The lowest band of a two-dimensional electron in a stepped magnetic field

H = −∂²/∂x² + (−i∂/∂y − A(x))² + V(x) acts in the continuum plane. The field B = A′ is 1 for x < 0, 0 for 0 < x < 1.5 and 1 for x > 1.5, and A(0) = 0. V is −0.5 for 0 < x < 1.5, and otherwise 0. Enclose E, the bottom of the spectrum.

Bounds are rounded outwards (lower ones down, upper ones up), and the least values of G and the parabolas' minima are rounded down. Gaps come from the printed numbers.

Here A = x, 0 and x − 1.5 in turn. For ψ = e^(iky)f(x), the potential for f is (A − k)² + V, with lowest level E(k). The commutator of the two velocities gives H ≥ B + V ≥ −0.5. Keeping some kinetic energy, H ≥ −0.6975∂²/∂x² + 0.55B + V, a potential with steps 0.55, −0.5 and 0.55 whose spectrum starts above 0.111.

From above, take f = 6 + x − x² on −2 < x < 3, and 0 elsewhere.
x | ∫f² | ∫f′² | ∫Af² | ∫A²f²
−2 to 0 | 496/15 | 62/3 | −292/15 | 1808/105
0 to 1.5 | 4329/80 | 3/2 | 0 | 0
1.5 to 3 | 1359/80 | 39/2 | 4563/640 | 10287/2240
The best k is ⟨A⟩ ≈ −0.1184, with energy 0.4000 + 0.2094 − 0.0140 − 0.2597 (the last from V), so E ≤ 0.336.

At k = 0, for any continuous F, expanding ∫(f′ + Ff)² ≥ 0 bounds E(k) by the least of G = F′ − F² + A² + V.
x | F | G | least
below −1 | −0.5 + 0.8x | 0.55 + 0.8x + 0.36x² | 0.105
−1 to −0.75 | −0.5 + 0.8x | 0.55 + 0.8x + 0.36x² | 0.110
−0.75 to −0.5 | −0.53 + 0.76x | 0.4791 + 0.8056x + 0.4224x² | 0.112
−0.5 to −0.25 | −0.57 + 0.68x | 0.3551 + 0.7752x + 0.5376x² | 0.101
−0.25 to 0 | −0.59 + 0.6x | 0.2519 + 0.708x + 0.64x² | 0.114
0 to 0.25 | −0.59 + 0.96x | 0.1119 + 1.1328x − 0.9216x² | 0.111
0.25 to 0.5 | −0.53 + 0.72x | −0.0609 + 0.7632x − 0.5184x² | 0.097
0.5 to 0.75 | −0.49 + 0.64x | −0.1001 + 0.6272x − 0.4096x² | 0.111
0.75 to 1 | −0.49 + 0.64x | −0.1001 + 0.6272x − 0.4096x² | 0.117
1 to 1.25 | −0.57 + 0.72x | −0.1049 + 0.8208x − 0.5184x² | 0.111
1.25 to 1.5 | −0.82 + 0.92x | −0.2524 + 1.5088x − 0.8464x² | 0.106
1.5 to 1.75 | −0.22 + 0.52x | 2.7216 − 2.7712x + 0.7296x² | 0.106
1.75 to 2 | −0.22 + 0.52x | 2.7216 − 2.7712x + 0.7296x² | 0.090
2 to 2.25 | −0.22 + 0.52x | 2.7216 − 2.7712x + 0.7296x² | 0.097
2.25 to 2.5 | −0.04 + 0.44x | 2.6884 − 2.9648x + 0.8064x² | 0.100
above 2.5 | −1.19 + 0.9x | 1.7339 − 0.858x + 0.19x² | 0.776
So E(0) ≥ 0.090, against an uncertified estimate of 0.174. That is weaker than the commutator bound.

Outside −2.5 ≤ k ≤ 2.5, |A − k| ≥ 2.5 for 0 ≤ x ≤ 1.5. Any zero of A − k then has 2.5 magnetic lengths of uniform field on each side. Cut out with Neumann ends, that oscillator starts above 0.98|B|, and the potential is higher everywhere else, so E(k) ≥ 0.98. In between, E(k) − k² is a minimum of functions linear in k, so it's concave and lies above its chords. Fine step potentials bound E(k) at each node:
k | E(k) ≥ | parabola below E back to the last node (rounded) | its minimum
−2.5 | 0.999 | – | –
−1.1 | 0.805 | k² + 3.4614k + 3.4026 | 0.407 at −1.73
−0.3 | 0.238 | k² + 0.6913k + 0.3554 | 0.235 at −0.35
0 | 0.173 | k² + 0.0833k + 0.1730 | 0.171 at −0.04
0.3 | 0.238 | k² − 0.0833k + 0.1730 | 0.171 at 0.04
1.1 | 0.805 | k² − 0.6913k + 0.3554 | 0.235 at 0.35
2.5 | 0.999 | k² − 3.4614k + 3.4026 | 0.407 at 1.73
The weakest stretch, −0.3 to 0, gives E ≥ 0.171.

Finite elements at k = 0 give E ≤ 0.173720. Adding nodes where the bound is weakest, with each E(k) bounded to five places:
nodes | weakest k | lower | gap/max abs(B) | seconds
2 | 0.00 | −5.3 | 5.5 | 0.9
4 | 1.08 | −1.1 | 1.3 | 1
7 | −0.04 | 0.1719 | 0.0018 | 2
11 | −0.001 | 0.173689 | 3.1e-5 | 3
With 11 nodes, the parabolas stay above the unrounded upper bound outside [−0.01, 0.01], so any minimizing k lies there.

At k = 0, ⟨x⟩ ≈ 0.75, ⟨(A − k)²⟩ ≈ 0.124 and E″ ≈ 1.5, and the regions hold 0.18204, 0.63592 and 0.18204 of the state (uncertified). The band dips at least 0.826 below the bulk Landau level 1.